Which excitation classes a density-matrix bound needs: HCCAl, (4e, 6o)

The model geometry is linear, with these bond lengths in Å: Al–C1 1.97; C1–C2 1.23; C2–H 1.08. H is the Coulomb Hamiltonian of 4 electrons in the 6 natural orbitals of a ¹A₁ CASSCF/cc-pVDZ solution, with 11 inner orbitals (9 a₁, 1 b₁, 1 b₂) kept full. This finite model is defined by its integrals in double precision, and its lower bounds say nothing about the continuum.

Orbitals (C2v labels; main atomic weights; outer means beyond the valence shells):
1 (b₁), 2 (b₂): π(C1–C2); C1 2p 49%, C2 2p 49%
3 (b₁), 4 (b₂): π*(C1–C2); C2 2p 52%, C1 2p 46%
5 (b₁), 6 (b₂): outer π

The determinant Φ with occupations |220000⟩ lies at −318.1636 hartree. E is H's lowest singlet eigenvalue, in millihartree (mEh) from there, and −E will be called the correlation energy. If operators are sorted by whether each index is filled or empty in Φ, which classes tighten the lower bound?

Energy bounds are rounded outwards (lower ones down, upper ones up). The gaps and percentages that follow come from the printed numbers.

⟨H⟩ is linear in the one- and two-electron density matrices (the moments), so its minimum under conditions that every state obeys is a lower bound, here certified in interval arithmetic. The minimizing moments are called the optimum. With annihilators a, occupations n = a†a and their total N, ⟨B†B⟩ ≥ 0 for any linear combination B of monomials aa (D), a†a† (Q) or a†a (G). For aaa (T1) or a†aa (T2), the three-electron terms cancel in ⟨B†B + BB†⟩ ≥ 0. The moments are spin-invariant, and obey the sum rules ⟨X(N − 4)⟩ = ⟨XS_z⟩ = 0 for X = 1 or a†a.

Full CI (57 ¹A₁ functions) gives a state Ψ with the leading weights |220000⟩ 0.932, |111100⟩ 0.023, |022000⟩ 0.018, |200200⟩ 0.018, |110011⟩ 0.0036, |020020⟩ 0.0016 and occupations 1.930, 1.930, 0.063, 0.063, 0.007, 0.007. Ψ proves E ≤ −80.963 and is numerically exact, so a lower bound's gap to that is its own slack. DQG gives E ≥ −83.97 in 0.2 s, a gap of 3.007 mEh, or 3.7% of the correlation energy.

Write o for an annihilator on the filled orbitals 1 and 2, and v for one on the empty 3, 4, 5 and 6. The column Φ has ⟨B†B⟩, or ⟨B†B + BB†⟩, in Φ for a monomial B on distinct spin orbitals. Moments are uncertified. Barring one class of monomials from the B of DQG gives:
class | monomials | Φ | E ≥ without it | factor on the gap
oo (D) | C(4,2) = 6 | 1 | −88.60 | ×2.54
ov (D) | 4×8 = 32 | 0 | −87.61 | ×2.21
vv (D) | C(8,2) = 28 | 0 | −89.90 | ×2.97
o†o† (Q) | C(4,2) = 6 | 0 | −84.84 | ×1.29
o†v† (Q) | 4×8 = 32 | 0 | −83.98 | ×1.00
v†v† (Q) | C(8,2) = 28 | 1 | −84.84 | ×1.29
o†o (G) | 4×4 = 16 | 0 | −85.94 | ×1.66
o†v (G) | 4×8 = 32 | 0 | −268.0 | ×62.2
v†o (G) | 8×4 = 32 | 1 | −264.8 | ×61.1
v†v (G) | 8×8 = 64 | 0 | −89.68 | ×2.90

Without vv, the optimum violates D, for example on orbitals 1 [π(C1–C2)], 3 [π*(C1–C2)] and 5 [outer π]. Take B₁ = a₁↓a₁↑, B₂ = a₃↓a₃↑ and B₃ = a₅↓a₅↑.
rounded mean of | Ψ | optimum
B₁†B₁ = n₁↑n₁↓ | 0.952 | 0.947
B₂†B₂ = n₃↑n₃↓ | 0.020 | 0.019
B₃†B₃ = n₅↑n₅↓ | 0.002 | 0.002
B₁†B₂ = a†₁↑a†₁↓a₃↓a₃↑ | −0.134 | −0.154
B₁†B₃ = a†₁↑a†₁↓a₅↓a₅↑ | −0.040 | −0.058
B₂†B₃ = a†₃↑a†₃↓a₅↓a₅↑ | 0.006 | −0.010
For B = B₁ + 3B₂ + 3B₃, the last column gives ⟨B†B⟩ = 0.947 + 9×0.019 + 9×0.002 − 6×0.154 − 6×0.058 − 18×0.010 = −0.316, against 0.214 in Ψ.

Without o†o†, the optimum violates Q, for example on orbitals 1, 2 [π(C1–C2)] and 3 [π*(C1–C2)]. Take B₁ = a†₃↑a†₃↓, B₂ = a†₁↑a†₁↓ and B₃ = a†₂↑a†₂↓.
rounded mean of | Ψ | optimum
B₁†B₁ = (1−n₃↑)(1−n₃↓) = 1 − n₃↑ − n₃↓ + n₃↑n₃↓ | 0.9569 | 0.9564
B₂†B₂ = (1−n₁↑)(1−n₁↓) = 1 − n₁↑ − n₁↓ + n₁↑n₁↓ | 0.0215 | 0.0224
B₃†B₃ = (1−n₂↑)(1−n₂↓) = 1 − n₂↑ − n₂↓ + n₂↑n₂↓ | 0.0215 | 0.0224
B₁†B₂ = a₃↓a₃↑a†₁↑a†₁↓ = a†₁↑a†₁↓a₃↓a₃↑ | −0.1336 | −0.1467
B₁†B₃ = a₃↓a₃↑a†₂↑a†₂↓ = a†₂↑a†₂↓a₃↓a₃↑ | −0.0180 | −0.0419
B₂†B₃ = a₁↓a₁↑a†₂↑a†₂↓ = a†₂↑a†₂↓a₁↓a₁↑ | 0.0051 | −0.0024
For B = B₁ + 5B₂ + 2B₃, the last column gives ⟨B†B⟩ = 0.9564 + 25×0.0224 + 4×0.0224 − 10×0.1467 − 4×0.0419 − 20×0.0024 = −0.0766, against 0.2744 in Ψ.

Without o†v, the optimum violates G, for example on orbitals 1, 2 [π(C1–C2)] and 3, 4 [π*(C1–C2)]. Take B₁ = a†₄↓a₂↓, B₂ = a†₃↓a₁↓ and B₃ = a†₁↑a₃↑.
rounded mean of | Ψ | optimum
B₁†B₁ = n₂↓(1−n₄↓) = n₂↓ − n₂↓n₄↓ | 0.964 | 0.867
B₂†B₂ = n₁↓(1−n₃↓) = n₁↓ − n₁↓n₃↓ | 0.964 | 0.867
B₃†B₃ = (1−n₁↑)n₃↑ = n₃↑ − n₁↑n₃↑ | 0.030 | 0.131
B₁†B₂ = a†₂↓a₄↓a†₃↓a₁↓ = −a†₂↓a†₃↓a₄↓a₁↓ | 0.023 | 0.000
B₁†B₃ = a†₂↓a₄↓a†₁↑a₃↑ = a†₁↑a†₂↓a₄↓a₃↑ | −0.087 | −0.335
B₂†B₃ = a†₁↓a₃↓a†₁↑a₃↑ = a†₁↑a†₁↓a₃↓a₃↑ | −0.134 | −0.336
For B = B₁ + B₂ + 2B₃, the last column gives ⟨B†B⟩ = 0.867 + 0.867 + 4×0.131 + 2×0.000 − 4×0.335 − 4×0.336 = −0.426, against 1.210 in Ψ.

Now add one three-index class to DQG. An eigenvalue is the least value of a condition's mean square over B with coefficients of norm 1, here at the DQG optimum (– if above −10⁻⁵).
class | monomials | Φ | eigenvalue | E ≥ | gap closed
ooo (T1) | C(4,3) = 4 | 1 | – | −83.97 | 0%
oov (T1) | C(4,2)×8 = 48 | 0 | −0.00015 | −83.96 | 0.3%
ovv (T1) | 4×C(8,2) = 112 | 0 | – | −83.97 | 0%
vvv (T1) | C(8,3) = 56 | 1 | – | −83.97 | 0%
o†oo (T2) | 4×C(4,2) = 24 | 0 | – | −83.97 | 0%
o†ov (T2) | 4×4×8 = 128 | 0 | −0.00037 | −83.96 | 0.3%
o†vv (T2) | 4×C(8,2) = 112 | 1 | – | −83.97 | 0%
v†oo (T2) | 8×C(4,2) = 48 | 1 | – | −83.97 | 0%
v†ov (T2) | 8×4×8 = 256 | 0 | −0.0018 | −83.30 | 22%
v†vv (T2) | 8×C(8,2) = 224 | 0 | – | −83.97 | 0%

Within v†ov, the DQG optimum violates T2, for example on orbitals 1, 2 [π(C1–C2)] and 3, 4 [π*(C1–C2)]. Take B₁ = a†₄↓a₄↑a₁↑ and B₂ = a†₃↓a₄↑a₂↑ (braces are anticommutators).
rounded mean of | Ψ | DQG
{B₁†, B₁} = n₁↑n₄↑(1−n₄↓) + (1−n₁↑)(1−n₄↑)n₄↓ = n₄↓ + n₁↑n₄↑ − n₁↑n₄↓ − n₄↑n₄↓ | 0.0151 | 0.0170
{B₂†, B₂} = n₂↑(1−n₃↓)n₄↑ + (1−n₂↑)n₃↓(1−n₄↑) | 0.0007 | 0.0001
{B₁†, B₂} = −[n₄↑ + (1−n₄↑)]a†₁↑a†₃↓a₄↓a₂↑ = −a†₁↑a†₃↓a₄↓a₂↑ | 0.0031 | 0.0034
In the last column the cross term's size exceeds the Cauchy–Schwarz limit √(0.0170×0.0001) = 0.0013. For B = B₁ − 4B₂, ⟨B†B + BB†⟩ = 0.0170 + 16×0.0001 − 8×0.0034 = −0.0086, against 0.0015 in Ψ. Alone, this 2×2 block gains next to nothing.

Two classes in the same B also bring their cross terms. The best six of the 21 pairs within T1 or T2:
pair | their separate shares | E ≥ | gap closed
v†ov with v†vv | 22% and 0% | −83.00 | 32%
o†ov with v†ov | 0.3% and 22% | −83.15 | 27%
o†oo with v†ov | 0% and 22% | −83.18 | 26%
o†vv with v†ov | 0% and 22% | −83.19 | 26%
v†oo with v†ov | 0% and 22% | −83.30 | 22%
o†ov with v†vv | 0.3% and 0% | −83.38 | 20%

Across v†ov and v†vv, the DQG optimum violates T2, for example on orbitals 1 [π(C1–C2)], 3, 4 [π*(C1–C2)] and 5 [outer π]. Take B₁ = a†₄↓a₄↑a₁↑, B₂ = a†₃↓a₅↑a₃↑ and B₃ = a†₃↓a₃↑a₁↑, with {B₁†, B₂} = 0.
rounded mean of | Ψ | DQG
{B₁†, B₁} = n₁↑n₄↑(1−n₄↓) + (1−n₁↑)(1−n₄↑)n₄↓ = n₄↓ + n₁↑n₄↑ − n₁↑n₄↓ − n₄↑n₄↓ | 0.01506 | 0.01701
{B₂†, B₂} = n₃↑(1−n₃↓)n₅↑ + (1−n₃↑)n₃↓(1−n₅↑) | 0.01169 | 0.01273
{B₃†, B₃} = n₁↑n₃↑(1−n₃↓) + (1−n₁↑)(1−n₃↑)n₃↓ | 0.00171 | 0.00221
{B₁†, B₃} = [n₁↑ + (1−n₁↑)]a†₃↓a†₄↑a₄↓a₃↑ = a†₃↓a†₄↑a₄↓a₃↑ | −0.00491 | −0.00618
{B₂†, B₃} = −[n₃↑(1−n₃↓) − (1−n₃↑)n₃↓]a†₅↑a₁↑ = −(n₃↑ − n₃↓)a†₅↑a₁↑ | 0.00081 | 0.00133
For B = 2B₁ − B₂ + 6B₃, the last column gives ⟨B†B + BB†⟩ = 4×0.01701 + 0.01273 + 36×0.00221 − 24×0.00618 − 12×0.00133 = −0.00395, against 0.00593 in Ψ. Alone, this 3×3 block gains next to nothing.

Across o†ov and v†ov, the DQG optimum violates T2, for example on orbitals 1 [π(C1–C2)], 3, 4 [π*(C1–C2)] and 5 [outer π]. Take B₁ = a†₄↓a₄↑a₁↑, B₂ = a†₁↓a₅↑a₁↑ and B₃ = a†₃↓a₃↑a₁↑.
rounded mean of | Ψ | DQG
{B₁†, B₁} = n₁↑n₄↑(1−n₄↓) + (1−n₁↑)(1−n₄↑)n₄↓ = n₄↓ + n₁↑n₄↑ − n₁↑n₄↓ − n₄↑n₄↓ | 0.01506 | 0.01701
{B₂†, B₂} = n₁↑(1−n₁↓)n₅↑ + (1−n₁↑)n₁↓(1−n₅↑) | 0.01173 | 0.01271
{B₃†, B₃} = n₁↑n₃↑(1−n₃↓) + (1−n₁↑)(1−n₃↑)n₃↓ | 0.00171 | 0.00221
{B₁†, B₂} = −[n₁↑ + (1−n₁↑)]a†₁↓a†₄↑a₅↑a₄↓ = −a†₁↓a†₄↑a₅↑a₄↓ | 0.00012 | 0.00046
{B₁†, B₃} = [n₁↑ + (1−n₁↑)]a†₃↓a†₄↑a₄↓a₃↑ = a†₃↓a†₄↑a₄↓a₃↑ | −0.00491 | −0.00618
{B₂†, B₃} = −[n₁↑ + (1−n₁↑)]a†₃↓a†₅↑a₃↑a₁↓ = −a†₃↓a†₅↑a₃↑a₁↓ | −0.00081 | −0.00133
For B = 3B₁ + B₂ + 8B₃, the last column gives ⟨B†B + BB†⟩ = 9×0.01701 + 0.01271 + 64×0.00221 + 6×0.00046 − 48×0.00618 − 16×0.00133 = −0.00792, against 0.00879 in Ψ. Alone, this 3×3 block gains next to nothing.

From the best pair, classes are added according to the eigenvalue that they expose at the last optimum.
added | eigenvalue | spin-adapted operators | E ≥ | gap over −E | DQG gap closed | seconds
v†ov, v†vv | −0.0021 | 184 | −83.00 | 2.5% | 32% | 0.4
o†oo, o†vv | −0.0019 | 238 | −81.732 | 0.95% | 74% | 0.6
o†ov | −0.00028 | 286 | −81.638 | 0.83% | 78% | 0.8
v†oo | −0.00028 | 306 | −81.384 | 0.52% | 86% | 0.9
ooo, oov, ovv, vvv | not calculated | 396 | −81.384 | 0.52% | 86% | 1

With 46% of the operators, v†ov and v†vv bring 38% of what all of T1 and T2 bring.